A particle in a floor plan of eleven rectangles

· · · A ·
B C D E F
G H · I ·
J · · K ·

The columns are 3, 3, 1, 1 and 4 wide, and the rows, from the top, 4, 1, 1 and 2 high. Bound the lowest eigenvalue λ of the continuum −∇² in the lettered region, with ψ = 0 on its walls. Where is the coarse lower bound's slack?

Bounds are rounded outwards (lower ones down, upper ones up). Gaps come from the printed bounds.

Enlarging the region lowers λ, so the enclosing 12×8 box gives λ ≥ π²(1/144 + 1/64) ≥ 0.2227. Rounding it into a disc of the same area 31 also lowers it (Faber–Krahn), so λ ≥ 2.4048²π/31 ≥ 0.5860. Along a wall-to-wall chord of length ℓ, the kinetic energy is at least π²/ℓ² per unit probability. Summed over the axis-parallel chords through a point, 1/ℓ² is 1/144 + 1/64 = 13/576 in E; 1/144 + 1/16 = 5/72 in B; 1/36 + 1/16 = 13/144 in G; 1/16 + 1/9 = 25/144 in J; 1/144 + 1/4 = 37/144 in C; 1/36 + 1/4 = 5/18 in H; and no less in A, D, F, I and K. So λ ≥ 13π²/576 ≥ 0.2227.

The inscribed 3×4 rectangle BGJ gives λ ≤ 25π²/144 ≤ 1.714. A better trial state mixes the normalized ground states of two rectangles, each extended by zero: u₁ on BGJ (3×4, level 1.714) and u₂ on BCGH (6×2, level 2.742). Where they overlap, (∫uᵢuⱼ, ∫∇uᵢ·∇uⱼ) is (0.360, 0.321) for u₁u₂. These are rounded to the safe side, and ψ = 5u₁ + u₂ has ∫ψ² ≥ 29.6 and ∫|∇ψ|² ≤ 48.802, so λ ≤ 1.649.

Hersch's method gives each shared edge its own number p, and adds p∫ψ² over that edge to the energy on one side and −p∫ψ² on the other, which changes nothing in total. Each rectangle then separates into intervals with these Robin coefficients at their ends (∞ at walls), and λ is at least the lowest rectangle's level. The table gives each interval's two coefficients and its ground state, with rounded constants and coordinates measured within the rectangle, and adds up the exact levels, each rounded down.

rectangle | x ends: ground state | y ends: ground state | level ≥
A | (∞, ∞): sin(πx) | (−2.89, ∞): sinh(2.89(4−y)) | 9.869 − 8.353 = 1.516
B | (∞, 0.65): sin(0.760x) | (−0.67, ∞): sin(0.963(1−y)) | 0.576 + 0.927 = 1.503
C | (−0.65, 2.89): sinh(0.631(3−x) + 0.22) | (−0.27, ∞): sin(1.38(1−y)) | −0.399 + 1.896 = 1.497
D | (−2.89, 1.57): cosh(2.90(1−x) + 0.61) | (∞, ∞): sin(πy) | −8.383 + 9.869 = 1.486
E | (−1.57, 2.89): sinh(1.52(1−x) + 0.59) | (2.89, 2.89): cos(1.95y − 0.98) | −2.325 + 3.814 = 1.489
F | (−2.89, ∞): sinh(2.89(4−x)) | (∞, ∞): sin(πy) | −8.353 + 9.869 = 1.516
G | (∞, 1.22): sin(0.845x) | (0.21, 0.67): cos(0.883y − 0.23) | 0.714 + 0.779 = 1.493
H | (−1.22, ∞): sinh(1.22(3−x)) | (∞, 0.27): sin(1.73y) | −1.485 + 2.978 = 1.493
I | (∞, ∞): sin(πx) | (2.89, −2.89): exp(2.89y) | 9.869 − 8.353 = 1.516
J | (∞, ∞): sin(πx/3) | (∞, −0.21): sin(0.623y) | 1.096 + 0.387 = 1.483
K | (∞, ∞): sin(πx) | (∞, −2.89): sinh(2.89y) | 9.869 − 8.352 = 1.517

Hence λ ≥ 1.483, set by J. Subdividing tightens this. Each row below uses the optimal p on its grid for the lower bound, and Rayleigh–Ritz with piecewise biquadratic functions for the upper one. Graded parts grow as 1:3:5:… from both ends.

parts per side | numbers p | functions | lower | upper | gap/upper | time
1 | 11 | 23 | 1.491 | 1.592 | 6.3% | 8 ms
2 equal | 66 | 133 | 1.516 | 1.574 | 3.7% | 20 ms
4 equal | 308 | 617 | 1.537 | 1.565 | 1.8% | 60 ms
8 equal | 1320 | 2641 | 1.549 | 1.562 | 0.83% | 0.2 s
8 graded | 1320 | 2641 | 1.5552 | 1.5607 | 0.35% | 0.2 s
16 graded | 5456 | 10913 | 1.5588 | 1.5605 | 0.11% | 0.7 s

The certificate's 1.483 closes 92% of the gap between Faber–Krahn's 0.5860 and the upper bound 1.5605.

With undivided rectangles, the best p makes all 11 levels equal, and their Lagrange multipliers act as probabilities. On the best trial state the 11 inequalities have a total slack of 1.5605 − 1.491 ≈ 0.070. The shares, uncertified, are:

rectangle | multiplier | trial probability | slack
G | 43.6% | 44.0% | 73.6%
J | 39.0% | 40.4% | 12.7%
B | 11.6% | 12.1% | 5.5%
H | 3.2% | 2.0% | 7.3%
C | 2.6% | 1.5% | 0.9%
the other six together | <0.1% | <0.1% | <0.1%